Heat-bath dynamics of a binary source with two bits of memory

A doubly infinite stationary sequence of bits continues with a 1 after 00, 01, 10 and 11 with probabilities 1/3, 1/2, 1/3 and 2/3. At rate 1 each site is redrawn given all the others. Bound the generator's gap Δ in equilibrium.

All bounds are rounded outwards (lower ones down, upper ones up), and net rates are rounded down. The percentage width comes from the printed bounds, as does the percentage after “at least”, which is rounded down.

Minus the generator is H = Σhᵢ, with projectors hᵢ = 1 − (conditional average over site i). In each context, with a dot for that site, the odds of 0:1 are
8:3 in 00·00 00·01 10·00 10·01
2:1 in 00·10 01·00 01·01 10·10
1:1 in 00·11 10·11 11·00 11·01
3:4 in 01·10
3:8 in 01·11 11·10
3:16 in 11·11

Path coupling gives Δ ≥ κ if a one-site difference between two copies always heals faster, by κ, than it spreads. It spreads to a neighbour at the difference of that neighbour's two flip rates. The worst contexts, one for each net rate:
context | healing rate | spreading rates at offsets −2,−1,1,2 | net
0111·1111 | 1 | 12/77, 13/38, 13/38, 24/209 | 6/133
0111·1110 | 1 | 12/77, 13/38, 13/38, 12/77 | 6/1463
0011·1111 | 1 | 1/6, 13/33, 13/38, 24/209 | −1/57
0011·1110 | 1 | 1/6, 13/33, 13/38, 12/77 | −0.0586
0011·1100 | 1 | 1/6, 13/33, 13/33, 1/6 | −4/33
So it fails.

H² is H plus anticommutators, and only nearby ones can be negative. They obey {hᵢ,hⱼ} ≥ −c(hᵢ + hⱼ), with c the largest canonical correlation below 1 between the two sites, given the rest. The leading cases at each distance, one for each nonzero value:
context | joint weights | c²
00··00 | [[16,6], [6,3]] | 12²/(22·9·22·9) = 4/1089
00··10 | [[8,4], [3,4]] | 20²/(12·7·11·8) = 25/462
00··11 | [[8,8], [3,8]] | 40²/(16·11·11·16) = 25/484
01··10 | [[6,3], [3,8]] | 39²/(9·11·9·11) = 169/1089
01··11 | [[6,6], [3,16]] | 78²/(12·19·9·22) = 169/1254
11··11 | [[3,3], [3,16]] | 39²/(6·19·6·19) = 169/1444
00·1·00 | [[2,1], [1,1]] | 1²/(3·2·3·2) = 1/36
00·1·10 | [[6,8], [3,8]] | 24²/(14·11·9·16) = 2/77
00·1·11 | [[6,16], [3,16]] | 48²/(22·19·9·32) = 4/209
01·1·10 | [[9,12], [12,32]] | 144²/(21·44·21·44) = 0.0243
01·1·11 | [[9,24], [12,64]] | 288²/(33·76·21·88) = 0.0179
11·1·11 | [[9,24], [24,128]] | 576²/(33·152·33·152) = 0.0132
So c ≤ 13/33 and 1/6 at distances 1 and 2: H² ≥ (1 − 2Σc)H has coefficient −4/33 and fails.

The transfer matrix on 00, 01, 10, 11 is [[4,2,0,0], [0,0,3,3], [4,2,0,0], [0,0,2,4]]/6. From x(x − 1)(18x² − 6x − 1) = 0 its top eigenvalue is 1, with left vector (4, 2, 2, 3) and right (1, 1, 1, 1). So P(000) = 8/33, P(001) = 4/33, P(010) = 1/11, P(011) = 1/11, P(100) = 4/33, P(101) = 2/33, P(110) = 1/11, P(111) = 2/11.

Upper bounds. A test function Σₓe^(ikx)uₓ gives Δ ≤ f/S, its Dirichlet form over its variance, per site. Below, [w] is 1 where the string w occurs and 0 elsewhere. For u = [0] at k = 0, f sums probability × rate × |change|² over one direction of each move that contributes: 0(1→0)0 1/11 × 8/11 × 1; 0(1→0)10 1/33 × 2/3 × 1; 0(1→0)11 2/33 × 1/2 × 1; 01(1→0)0 1/33 × 2/3 × 1; 01(1→0)10 2/99 × 3/7 × 1; 01(1→0)11 4/99 × 3/11 × 1; 11(1→0)0 2/33 × 1/2 × 1; 11(1→0)10 4/99 × 3/11 × 1; 11(1→0)11 8/99 × 3/19 × 1. S is the Fourier sum of the covariances at all distances. The best few distinct bounds from each length of string, with k the best multiple of π/2 or π/3 for each u:
u | mean | covariance at distance 0, 1, … | k | S | f | Δ ≤
[0] | 6/11 | 30/121, 8/121, 13/363 | 0 | 678/1331 | 0.2106 | 0.414
[00] | 4/11 | 28/121, 40/363, 32/1089 | 0 | 756/1331 | 398/1089 | 0.644
[11] | 3/11 | 24/121, 13/121, 17/363 | 0 | 780/1331 | 0.2748 | 0.469
[000] | 8/33 | 200/1089, 112/1089, 160/3267 | 0 | 2152/3993 | 1492/3267 | 0.848
[111] | 2/11 | 18/121, 32/363, 52/1089 | 0 | 662/1331 | 0.2723 | 0.548
[1111] | 4/33 | 116/1089, 8/121, 128/3267, 208/9801 | 0 | 524/1331 | 0.254 | 0.646
Optimizing u on 3, 4, 5, 7, 9 sites (4, 8, 16, 64, 256 parameters, 0.3 s) gives Δ ≤ 0.3934, 0.3926, 0.3924, 0.3923, 0.3923 at k = 0.

Lower bounds. Let εₘ be the least nonzero level of m consecutive terms with the worst fixed boundary. Terms more than 2 apart commute, so their products are ≥ 0, and ‖h‖ ≤ 1. Squaring the block and adding its translates, as Knabe did, then gives Δ ≥ (mεₘ − 2²)/(m − 2), which no length below makes positive. A semidefinite program also finds a γ for which H² − γH splits into positive m-term pieces and positive distant products, so Δ ≥ γ.
m | largest matrix | εₘ ≥ | that boundary | unknowns in the program | γ | seconds
3 | 8 | 0.5246 | 01…10 | 96 | 0.369 | 0.05
4 | 16 | 0.4800 | 01…11 | 448 | 0.3840 | 0.1
5 | 32 | 0.4514 | 11…11 | 1920 | 0.3896 | 2
6 | 64 | 0.4346 | 11…11 | – | not run | 0.04
7 | 128 | 0.4243 | 11…11 | – | not run | 0.1
8 | 256 | 0.4176 | 11…11 | – | not run | 0.5

So 0.3896 ≤ Δ ≤ 0.3923, a width of 0.69% of the upper bound. The level ε₈ exceeds Δ by at least 6.4%.